Charge transfer with five strictly correlated electrons on 10 sites of a kagome lattice

A finite lattice model has five electrons, at most one per site. Along two unit vectors at 60°, the sites are A (3,0), B (1,1), C (2,1), D (3,1), E (4,1), F (1,2), G (3,2), H (0,3), J (1,3), K (2,3):

     A
  B C D E
   F   G
  H J K

The softened Coulomb pair energy 200/√(r² + 2) is rounded to w = 115, 89, 82, 67, 60, 53 at squared distances r² = 1, 3, 4, 7, 9, 12. For 0 ≤ x ≤ 0.7 the mean occupations are ρ = A 0.3, B 0.3, C 0.4, D 0.3, E 0.2 + x, F 0.7, G 0.3 + x, H 0.8 − x, J 1 − x, K 0.7. A plan is a mixture of configurations (lists of occupied sites) with these means, and V(x) is the least mean repulsion of any plan.

The pair energies are
   B   C   D   E   F   G   H   J   K
A 89 115 115  89  82  82  60  67  67
B    115  82  60 115  67  89  82  67
C        115  82 115  89  82  89  82
D            115  89 115  67  82  89
E                 67 115  53  67  82
F                     82 115 115  89
G                         67  89 115
H                            115  82
J                                115

Lower bounds. For a potential u on the sites, let c be the least of repulsion minus summed u over the 252 configurations. Averaging over a plan gives V(x) ≥ c + Σ u_i ρ_i(x), a line of slope u_E + u_G − u_H − u_J. Each u below is optimal at the stated x, and a configuration that attains c is in brackets.
1. At x = 0, u = (26, 66, 110, 66, 0, 143, 69, 88, 142, 102) has c = 874 − 468 = 406 (ACHJK) and Σuρ = 496 − 161x, so V ≥ 902 − 161x.
2. At x = 0.7, u = (33, 22, 81, 100, 49, 70, 104, 0, 56, 71) has c = 807 − 264 = 543 (ABEGJ) and Σuρ = 274.6 + 97x, so V ≥ 817.6 + 97x.
3. Lines 1 and 2 cross at x ≈ 0.33, where u = (0, 12, 63, 61, 3, 74, 58, 12, 66, 51) has c = 786 − 140 = 646 (AEFHK) and Σuρ = 228.2 − 17x, so V ≥ 874.2 − 17x.
4. Lines 1 and 3 cross at x ≈ 0.19, where u = (21, 50, 98, 69, 0, 117, 69, 63, 117, 84) has c = 807 − 320 = 487 (ABGHJ) and Σuρ = 410 − 111x, so V ≥ 897 − 111x.
5. Lines 2 and 3 cross at x ≈ 0.50, where u = (15, 11, 70, 73, 22, 70, 77, 0, 54, 62) has c = 841 − 224 = 617 (ACGHK) and Σuρ = 231.6 + 45x, so V ≥ 848.6 + 45x.
6. Lines 3 and 4 cross at x ≈ 0.24, where u = (21, 36, 84, 69, 0, 103, 55, 49, 103, 70) has c = 807 − 264 = 543 (ABGHJ) and Σuρ = 351.2 − 97x, so V ≥ 894.2 − 97x.
7. Lines 3 and 5 cross at x ≈ 0.41, where u = (6, 7, 69, 67, 14, 69, 69, 0, 54, 62) has c = 841 − 206 = 635 (ACGHK) and Σuρ = 220.8 + 29x, so V ≥ 855.8 + 29x.
8. Lines 2 and 5 cross at x ≈ 0.60, where u = (17, 13, 72, 75, 24, 70, 79, 0, 56, 64) has c = 841 − 232 = 609 (ACGHK) and Σuρ = 238.6 + 47x, so V ≥ 847.6 + 47x.

Upper bounds. At both ends, and wherever the highest line changes, a plan attains it:
x = 0: 0.3 BDHJK + 0.2 AFHJK + 0.2 CEFJK + 0.2 CFGHJ + 0.1 AFGHJ costs 0.3·870 + 0.2·907 + 0.2·903 + 0.2·958 + 0.1·874 = 902.
Lines 1 and 4, x = 5/50 = 0.1: 0.3 AFGHJ + 0.3 BDHJK + 0.3 CEFJK + 0.1 CFGHK costs 0.3·874 + 0.3·870 + 0.3·903 + 0.1·918 = 885.9.
Lines 4 and 6, x = 2.8/14 = 0.2: 0.4 CEFJK + 0.2 AFGHK + 0.2 BDGHJ + 0.1 AFGHJ + 0.1 BDHJK costs 0.4·903 + 0.2·841 + 0.2·855 + 0.1·874 + 0.1·870 = 874.8.
Lines 6 and 3, x = 20/80 = 0.25: 0.4 CEFJK + 0.3 BDGHJ + 0.25 AFGHK + 0.05 AEFJK costs 0.4·903 + 0.3·855 + 0.25·841 + 0.05·840 = 869.95.
Lines 3 and 7, x = 18.4/46 = 0.4: 0.3 BDGHK + 0.3 CEFGJ + 0.2 AEFJK + 0.1 AFGHK + 0.1 CEFJK costs 0.3·840 + 0.3·910 + 0.2·840 + 0.1·841 + 0.1·903 = 867.4.
Lines 7 and 5, x = 7.2/16 = 0.45: 0.3 BDGHK + 0.3 CEFGJ + 0.25 AEFJK + 0.1 CEFGK + 0.05 AFGHK costs 0.3·840 + 0.3·910 + 0.25·840 + 0.1·918 + 0.05·841 = 868.85.
Lines 5 and 8, x = 1/2 = 0.5: 0.3 BDGHK + 0.2 AEFJK + 0.2 CEFGJ + 0.2 CEFGK + 0.1 AEFGJ costs 0.3·840 + 0.2·840 + 0.2·910 + 0.2·918 + 0.1·855 = 871.1.
Lines 8 and 2, x = 30/50 = 0.6: 0.4 CEFGK + 0.3 AEFGJ + 0.2 BDGHK + 0.1 BDEJK costs 0.4·918 + 0.3·855 + 0.2·840 + 0.1·841 = 875.8.
x = 0.7: 0.4 CEFGK + 0.2 AEFGK + 0.2 BDEGJ + 0.1 AEFGJ + 0.1 BDGHK costs 0.4·918 + 0.2·870 + 0.2·874 + 0.1·855 + 0.1·840 = 885.5.
Mixing neighbouring plans attains it in between, so V is exact throughout. Its greatest sag below its end-to-end chord is 26.16, and relative to that the largest gap was 74% with 2 lines, 20% with 3 or 4, 2.3% with 5 or 6 and 0.74% with 7.

At a kink two potentials are optimal, so their difference stops a combination of counts n from fluctuating:
x | slope | in every optimal plan
0.1 | −161 → −111 | 28n(D) + 25n(EG) + 20n(A) + 13n(C) + 9n(B) + 7n(K) − n(F) = 44, and also n(BEG) = 1
0.2 | −111 → −97 | n(ADE) = 1
0.25 | −97 → −17 | 40n(EG) + 29n(D) + 18n(K) + 16n(AC) + 13n(B) + 8n(F) = 82, and also n(EG) = 1
0.4 | −17 → 29 | 5n(EGK) − 11n(BF) − 18n(HJ) = −19, and also n(HJ) = 1
0.45 | 29 → 45 | 9n(A) + 8n(EG) + 6n(D) + 4n(B) + n(CF) = 18, and also n(ABEG) = 2
0.5 | 45 → 47 | n(FH) = 1
0.6 | 47 → 97 | 25n(DEG) + 16n(A) + 9n(BC) + 7n(K) = 66, and also n(DEG) = 2
For any bias b between −97 and −17, V(x) − bx is least at x = 0.25.